20 spin-½ electrons on Haldane's sphere at 2l = 13 with V₀ repulsion, total spin 0

N = 20 spin-½ electrons share the 14 orbitals of one Landau level on a sphere, a finite shell with l = 13/2. That is one flux quantum below the value 2l = (3/4) N − 1 of the singlet ν = 4/3 state. With n_m the number of pairs of angular momentum 2l − m (spin triplets for odd m, singlets otherwise), and Haldane's pseudopotentials V_m as coefficients,
H = n₀.
Bound the lowest energy E with total spin S = 0.

Bounds are rounded outwards (lower ones down, upper ones up), and the certificate's constant down. Gaps come from the printed numbers.

The 14 numbers n_m ≥ 0 sum to 190, of which S(S + 1)/2 + 3N(N − 2)/8 = 135 are triplets. Spread evenly over the pair states they give 14.14286, the mean energy of all 273,273 states with S = S_z = 0. The best S = 0 vector in 39,131 occupation states (19 s) gives E ≤ 11.57143. Gaps to the upper bound are given as shares of the 2.57143 gained below that mean.

Minimizing ⟨H⟩ over mean n_m, under conditions that every state obeys, bounds E from below. The rank-k density multipole has the square G_k = 20 + 2 Σ R_k(m) n_m ≥ 0, where the 6j symbol in R_k(m) = 14(−1)^m{13/2 13/2 13−m; 13/2 13/2 k} makes it a polynomial in x = (13 − m)(14 − m)/97.5 − 1: R₁ = x, R₂ = (195 x² + 2 x − 65)/128. The spin density gives G′_k = 60 + 2 (Σ_triplet − 3 Σ_singlet) R_k n_m ≥ 0. The eight holes form h_m = n_m − (3/7) w_m ≥ 0 pairs in a channel of w_m states, so n₀ ≥ 81/7, n₁ ≥ 225/7, n₂ ≥ 69/7 and so on.
The G_k with k ≤ 4 leave the bound at the trivial 0.
With G₁, …, G₅ alone, the minimum 5.76659 has n₀ ≈ 5.76659, n₁ ≈ 53.96, n₃ ≈ 9.25, n₄ ≈ 49.23, n₅ ≈ 23.86, n₉ ≈ 44.88 and n₁₁ ≈ 3.05, where R₅ ≈ 0.111, −0.400, 0.326, −0.058, −0.350, 0.441, −0.212 and G₁ = G₂ = G₃ = G₄ = G₅ = 0.
With G₁, …, G₆ alone, the minimum 7.58885 has n₀ ≈ 7.58885, n₁ ≈ 47.46, n₃ ≈ 31.10, n₄ ≈ 36.72, n₇ ≈ 35.23, n₈ ≈ 10.69, n₉ ≈ 11.93 and n₁₃ ≈ 9.28, where R₆ ≈ 0.044, −0.242, −0.058, −0.354, 0.322, −0.016, −0.378, 1.000 and G₁ = G₂ = G₃ = G₄ = G₅ = G₆ = 0.
With G₁, …, G₈ alone, the minimum 8.22522 has n₀ ≈ 8.22522, n₁ ≈ 43.82, n₂ ≈ 4.86, n₃ ≈ 41.80, n₅ ≈ 26.07, n₆ ≈ 23.43, n₈ ≈ 11.71, n₉ ≈ 17.74, n₁₀ ≈ 6.78 and n₁₃ ≈ 5.57, where R₈ ≈ 0.004, −0.041, 0.168, −0.349, 0.105, −0.336, 0.350, 0.188, −0.343, 1.000 and G₁ = G₂ = G₃ = G₄ = G₅ = G₆ = G₇ = G₈ = 0.
With G₁, …, G₁₀ alone, the minimum 8.26482 has n₀ ≈ 8.26482, n₁ ≈ 43.38, n₂ ≈ 6.97, n₃ ≈ 36.74, n₄ ≈ 4.88, n₅ ≈ 31.26, n₆ ≈ 3.03, n₇ ≈ 20.74, n₈ ≈ 12.20, n₁₀ ≈ 18.10, n₁₂ ≈ 1.55 and n₁₃ ≈ 2.88, where R₁₀ ≈ 0.0001, −0.002, 0.017, −0.072, 0.197, −0.349, 0.353, −0.058, −0.326, 0.221, −0.128, 1.000 and G₁ = G₂ = G₃ = G₄ = G₅ = G₆ = G₇ = G₈ = G₉ = G₁₀ = 0.
Each row gives the bound, and the multipole that its minimum violates most (relative to its constant term), both from unrounded n_m.
conditions | E ≥ | gap | worst multipole | time
G_k, k ≤ 4 | 0.00000 | 450% | G₅ = −129 | 2 ms
G_k, k ≤ 5 | 5.76659 | 226% | G₆ = −80 | 3 ms
G_k, k ≤ 6 | 7.58885 | 155% | G₇ = −60 | 4 ms
G_k, k ≤ 8 | 8.22522 | 130% | G₉ = −41 | 5 ms
G_k, k ≤ 10 | 8.26482 | 129% | G′₂ = −87 | 4 ms
G_k, k ≤ 12 | 8.26533 | 129% | G′₂ = −70 | 4 ms
all G_k, G′_k | 8.26589 | 129% | all ≥ 0 | 10 ms
+ holes | 11.57142 | 0.00039% | all ≥ 0 | 50 ms

A rounded certificate for the full linear program subtracts
h₀
from H, leaving the constant 11.57142857 and pair energies ≥ 0.00000000. So E ≥ 0 + 11.57142857 ≥ 11.57142.

In all, 11.57142 ≤ E ≤ 11.57143.

The mean n_m for m ≤ 9 at each optimum, and the structure factor from all the unrounded n_m (uncertified):
m | x | spread evenly | linear program | best trial
0 | 0.87 | 14.14 | 11.57 | 11.57
1 | 0.60 | 37.09 | 36.73 | 37.77
2 | 0.35 | 12.05 | 10.26 | 12.35
3 | 0.13 | 31.15 | 32.48 | 31.07
4 | −0.08 | 9.95 | 11.99 | 10.57
5 | −0.26 | 25.22 | 25.80 | 25.04
6 | −0.43 | 7.86 | 11.99 | 8.50
7 | −0.57 | 19.29 | 16.71 | 19.11
8 | −0.69 | 5.76 | 4.71 | 6.27
9 | −0.79 | 13.35 | 11.57 | 13.20
G_k/20 for k = 1, …, 12, linear program: 0, 0, 0.26, 0.66, 0, 0.25, 0.45, 0, 0.47, 0.31, 0.64, 0.48.
Best trial: 0.08, 0.15, 0.20, 0.24, 0.27, 0.30, 0.32, 0.34, 0.35, 0.36, 0.36, 0.37.

The same conditions, spin by spin, put each of S = 0, 1, 2, 3 and 4 between 11.57142 and 11.57143.
No spin is excluded for the ground state. A Zeeman term −B S_z forces S = 4 when B > 0.00001.